Lehmann's bounds on three ¹A′ levels of HeH₃³⁺ (tall pyramid, R = 1.5 bohr)

Two electrons move in the continuum around fixed nuclei: He, H(2) and H(3) form an equilateral triangle of side R, and H(1) is 3R/2 from each of them, where R = 1.5. In atomic units Ĥ = h₁ + h₂ + 1/r₁₂, with h = −∇²/2 − 1/r_H(1) − 2/r_He − 1/r_H(2) − 1/r_H(3). Energies omit the nuclear repulsion, 1/1.5 + 2·2/1.5 + 2·1/2.25 + 2/2.25 ≈ 5.111. The point group is Cs, with H(1) at (−0.80, 1.47, 0), He at (−0.34, −0.73, 0), H(2) at (0.73, 0, 0.75) and H(3) at (0.73, 0, −0.75). In the sector ¹A′ (totally symmetric), the levels are E₀ ≤ E₁ ≤ …, with each multiplet counted once. Enclose the lowest few together.

Energy bounds are rounded outwards (lower ones and ρ down, upper ones up), and certified gaps are rounded up. Heights above E₀ and their percentages come from the printed bounds.

The states of h below −1.01 are counted by the eigenvalues above 1 of its Birman–Schwinger kernel. Expanding that in 1540 Sturmians, with a bound on the rest, shows that eigenvalue number 14 is at most 0.931, so there are only 13: 9×a′ + 4×a″. Gaussian orbitals |i⟩ approximate those, and 5×a′ + 2×a″ more allow for correlation. Bounds on their residuals prove h ≥ Σ eᵢ|i⟩⟨i| − 1.01(1 − P), where P projects on all 20. These are the main ones used below, with their radius about the centre of charge, their mean inverse distance from each kind of centre (which shows where they sit) and their e:

orbital | √⟨r²⟩ | ⟨1/r_H(1)⟩ | ⟨1/r_He⟩ | ⟨1/r_H(2)⟩ | e
1a′ | 1.06 | 0.47 | 1.86 | 0.78 | −3.876
2a′ | 1.43 | 0.53 | 0.98 | 0.93 | −2.590
3a′ | 1.75 | 0.97 | 0.59 | 0.59 | −2.215
4a′ | 2.4 | 0.43 | 0.63 | 0.49 | −1.619
5a′ | 2.3 | 0.64 | 0.59 | 0.46 | −1.449
6a′ | 2.5 | 0.47 | 0.50 | 0.50 | −1.353

Without repulsion a configuration has its bare energy, the sum of its e. A state with an electron outside P is only known to lie above −3.876 − 1.01 = −4.886, a ceiling on every bound from these orbitals. Bazley's projection restores part of the repulsion: by Cauchy–Schwarz, 1/r₁₂ is at least the operator that is (Q r₁₂ Q)⁻¹ on a set Q of configurations and 0 elsewhere, so that replacement lowers every level.

Alone in Q, a configuration is lifted by 1/⟨r₁₂⟩, which is less than its true ⟨1/r₁₂⟩, while the others stay at their bare energies. The lowest few are:

sector | configuration | bare | ⟨r₁₂⟩ | bare + 1/⟨r₁₂⟩ | ⟨1/r₁₂⟩
¹A′ | (1a′)² | −3.876 − 3.876 = −7.752 | 1.144 | −6.88 | 1.18
¹A′ | 1a′ 2a′ | −3.876 − 2.590 = −6.466 | 1.490 | −5.79 | 0.950
¹A′ | 1a′ 3a′ | −3.876 − 2.215 = −6.091 | 1.934 | −5.57 | 0.653
¹A′ | 1a′ 4a′ | −3.876 − 1.619 = −5.495 | 2.205 | −5.04 | 0.627
¹A′ | 1a′ 5a′ | −3.876 − 1.449 = −5.325 | 2.317 | −4.89 | 0.577
¹A′ | 1a′ 6a′ | −3.876 − 1.353 = −5.229 | 2.668 | −4.85 | 0.498
¹A′ | (2a′)² | −2.590 − 2.590 = −5.180 | 1.781 | −4.62 | 0.750

That projection supplies a ρ ≤ Eₙ. Take the lowest n Ritz functions ψ of K correlated Gaussians, with upper bounds λ and residuals r = (Ĥ − λ)ψ. If their matrix of (Ĥ − x)(Ĥ − ρ) has k negative eigenvalues, then at least k levels lie between x and ρ, so Eₙ₋ₖ > x. That is Lehmann's bound. Even with half its kinetic energy, h is certified to stay above −6.3. So with T the electrons' kinetic energy and any s > 0, Ĥ + c ≥ (T + s)/2 for c = 12.6 + s/2. Dividing the product by Ĥ + c gives a weighted bound, in which (ρ + c)μ takes the place of ‖r‖² when x is near λ, for a certified μ ≥ 2⟨r|(T + s)⁻¹|r⟩. For comparison, "one by one" estimates the gap from applying that to single functions from the top down, each taking as its ρ the better of the result for the level above and Bazley's bound on it.

¹A′ has 14·15/2 (a′⊗a′) + 6·7/2 (a″⊗a″) = 126 configurations. With Q made from the lowest orbitals:

orbitals | size of Q | E₀ ≥ | E₁ ≥ | E₂ ≥ | E₃ ≥
1 | 1 | −6.878 | −6.466 | −6.091 | −5.495
2 | 3 | −6.855 | −6.091 | −5.744 | −5.495
3 | 6 | −6.851 | −5.747 | −5.560 | −5.495
4 | 7 | −6.846 | −5.745 | −5.559 | −5.495
6 | 16 | −6.826 | −5.739 | −5.554 | −5.229
9 | 27 | −6.823 | −5.724 | −5.549 | −5.125
13 | 55 | −6.818 | −5.712 | −5.535 | −5.006
16 | 88 | −6.790 | −5.696 | −5.530 | −4.979
20 | 126 | −6.773 | −5.666 | −5.524 | −4.973

Take n = 3, ρ = −4.973, s = 2 and c = 13.6. In brackets is each Ritz value's gap to its weighted lower bound, with both rounded outwards:

K | λ₀ | λ₁ | λ₂ | seconds
12 | −6.674 (0.386) | −5.552 (1.366) | −5.432 (1.311) | 0.6
24 | −6.701 (0.096) | −5.589 (0.561) | −5.466 (0.515) | 1.4
48 | −6.707 (0.030) | −5.603 (0.114) | −5.482 (0.142) | 3.9
96 | −6.7090 (0.0049) | −5.606 (0.023) | −5.486 (0.031) | 12
192 | −6.70937 (0.00085) | −5.6067 (0.0041) | −5.4867 (0.0056) | 45
384 | −6.70943 (0.00013) | −5.60685 (0.00058) | −5.48683 (0.00081) | 180

At K = 384, the certified gaps compare with the estimates from the matrix's diagonal alone:

level | ‖r‖²/(ρ − λ) | unweighted gap | μ(ρ + c)/(ρ − λ) | weighted gap | one by one
E₀ | 0.171/1.73643 ≈ 0.098 | 0.11 | 2.42×10⁻⁵·8.627/1.73643 ≈ 0.00012 | 0.00013 | 0.00018
E₁ | 0.163/0.63385 ≈ 0.26 | 0.26 | 4.21×10⁻⁵·8.627/0.63385 ≈ 0.00057 | 0.00058 | 0.0029
E₂ | 0.151/0.51383 ≈ 0.29 | 0.30 | 4.76×10⁻⁵·8.627/0.51383 ≈ 0.00080 | 0.00081 | 0.00080

level | leading configurations (uncertified) | best enclosure | height above E₀
E₀ | (1a′)² 93% | [−6.70956, −6.70943] | —
E₁ | 1a′ 2a′ 72%, 1a′ 3a′ 17% | [−5.60743, −5.60685] | [1.10200, 1.10271] (±0.032%)
E₂ | 1a′ 3a′ 77%, 1a′ 2a′ 16% | [−5.48764, −5.48683] | [1.22179, 1.22273] (±0.038%)